Casimir bounds for a Heisenberg magnet on the infinite kagome lattice

Site i has spin sᵢ and spin vector Sᵢ (ħ = 1), for which its name also stands. Letters name the sites of a cell, subscripts give the cell's coordinates, and H is the sum of h over all translations. Enclose the ground-state energy per cell, e₀, for
  (a) h = a₀₀·b₀₀ + a₀₀·c₀₀ + b₀₀·c₀₀ − a₁₀·b₀₀ − a₀₁·c₀₀ − b₀₁·c₁₀, with all spins 3/2
  (b) h = −a₀₀·b₀₀ − a₀₀·c₀₀ − b₀₀·c₀₀ + 2a₁₀·b₀₀ + 2a₀₁·c₀₀ + 2b₀₁·c₁₀, with all spins 1/2

Bounds are rounded outwards (lower ones down, upper ones up). Percentages come from the rounded numbers as printed.

(a) Giving each term its own lowest eigenvalue, e₀ ≥ −18. Larger blocks can do better, and the addition of angular momenta solves some of them. Translates of a term count as the same term.

If the spins of two groups of sites add up to p ≥ q, the scalar product of their spin vectors is at least −q(p + 1). Allowing stars (a site with some of its neighbours), write h as the sum of the left sides in
  −a₁₀·b₀₀ ≥ −9/4
  −a₀₁·c₀₀ ≥ −9/4
  −b₀₁·c₁₀ ≥ −9/4
  (1/2)a₀₀·(b₀₀ + c₀₀) ≥ −(1/2)·(3/2)·4 = −3
  (1/2)b₀₀·(a₀₀ + c₀₀) ≥ −3
  (1/2)c₀₀·(a₀₀ + b₀₀) ≥ −3
The shared terms add up: 1/2 + 1/2 = 1 for a₀₀·b₀₀, a₀₀·c₀₀, b₀₀·c₀₀. So e₀ ≥ −63/4 = −15.75.

Over all pairs of a group with total spin S, Σ Sᵢ·Sⱼ = [S(S+1) − Σ sᵢ(sᵢ+1)]/2. Allowing fully connected groups, write h as the sum of the left sides in
  −a₁₀·b₀₀ ≥ −9/4
  −a₀₁·c₀₀ ≥ −9/4
  −b₀₁·c₁₀ ≥ −9/4
  a₀₀·b₀₀ + a₀₀·c₀₀ + b₀₀·c₀₀ ≥ (3/4 − 3·(15/4))/2 = −21/4
So e₀ ≥ −12.

For an upper bound, take coherent spins in a plane, with sites a to c at 0°, 240°, 120°, turning by 240° and 120° per cell along the axes. Each bond gives its coupling times sᵢsⱼ times a cosine. Leaving out any zeros, ⟨h⟩ = (9/4)·(−1/2) + (9/4)·(−1/2) + (9/4)·(−1/2) − 9/4 − 9/4 − 9/4 = −81/8 = −10.125.

Hence −12 ≤ e₀ ≤ −10.125, a gap of 19% of the trial energy's depth below the spectrum's mean (at 0).

(b) Term by term, e₀ ≥ −21/4.

Allowing stars, write h as the sum of the left sides in
  −a₀₀·b₀₀ ≥ −1/4
  −a₀₀·c₀₀ ≥ −1/4
  −b₀₀·c₀₀ ≥ −1/4
  a₁₁·(c₁₀ + b₀₁) ≥ −(1/2)·2 = −1
  b₀₁·(c₁₀ + a₁₁) ≥ −1
  c₁₀·(b₀₁ + a₁₁) ≥ −1
Here 1 + 1 = 2 for a₀₁·c₀₀, a₁₀·b₀₀, b₀₁·c₁₀. So e₀ ≥ −15/4 = −3.75.

Allowing fully connected groups, write h as the sum of the left sides in
  −a₀₀·b₀₀ ≥ −1/4
  −a₀₀·c₀₀ ≥ −1/4
  −b₀₀·c₀₀ ≥ −1/4
  2[c₁₀·b₀₁ + c₁₀·a₁₁ + b₀₁·a₁₁] ≥ 2(3/4 − 3·(3/4))/2 = −3/2
So e₀ ≥ −9/4 = −2.25.

For an upper bound, take the state, repeated under the translations (x, y) with y even, with
  b₀₁ + a₁₁ (spin 1) and c₁₀ coupled to spin 1/2 up, with scalar product −1 and ⟨c₁₀ᶻ⟩ = −1/6, ⟨b₀₁ᶻ⟩ = ⟨a₁₁ᶻ⟩ = 1/3
  the singlet b₀₀·a₁₀ = −3/4
  c₀₁ᶻ = 1/2
In a group of sites at its largest spin p, Sᵢ acts as sᵢ/p times the group's spin, and an inner bond gives sᵢsⱼ. The moments follow from a rule: if spins p and q are coupled to total spin S with Sᶻ = S, the first has the mean z component [S(S+1) + p(p+1) − q(q+1)]/(2S + 2). A bond between separate factors of the state gives ⟨Sᵢᶻ⟩⟨Sⱼᶻ⟩. Two cells give e₀ ≤ [2·(−3/4) + 2·(−1/2) + 2·(−1/2) − (1/3)·(1/3) − (1/3)·(1/2) − (1/3)·(1/2) + 2·(1/4)]/2 = −31/18 ≤ −1.7222.

Hence −2.25 ≤ e₀ ≤ −1.7222, a gap of 31% of the trial energy's depth below the spectrum's mean (at 0).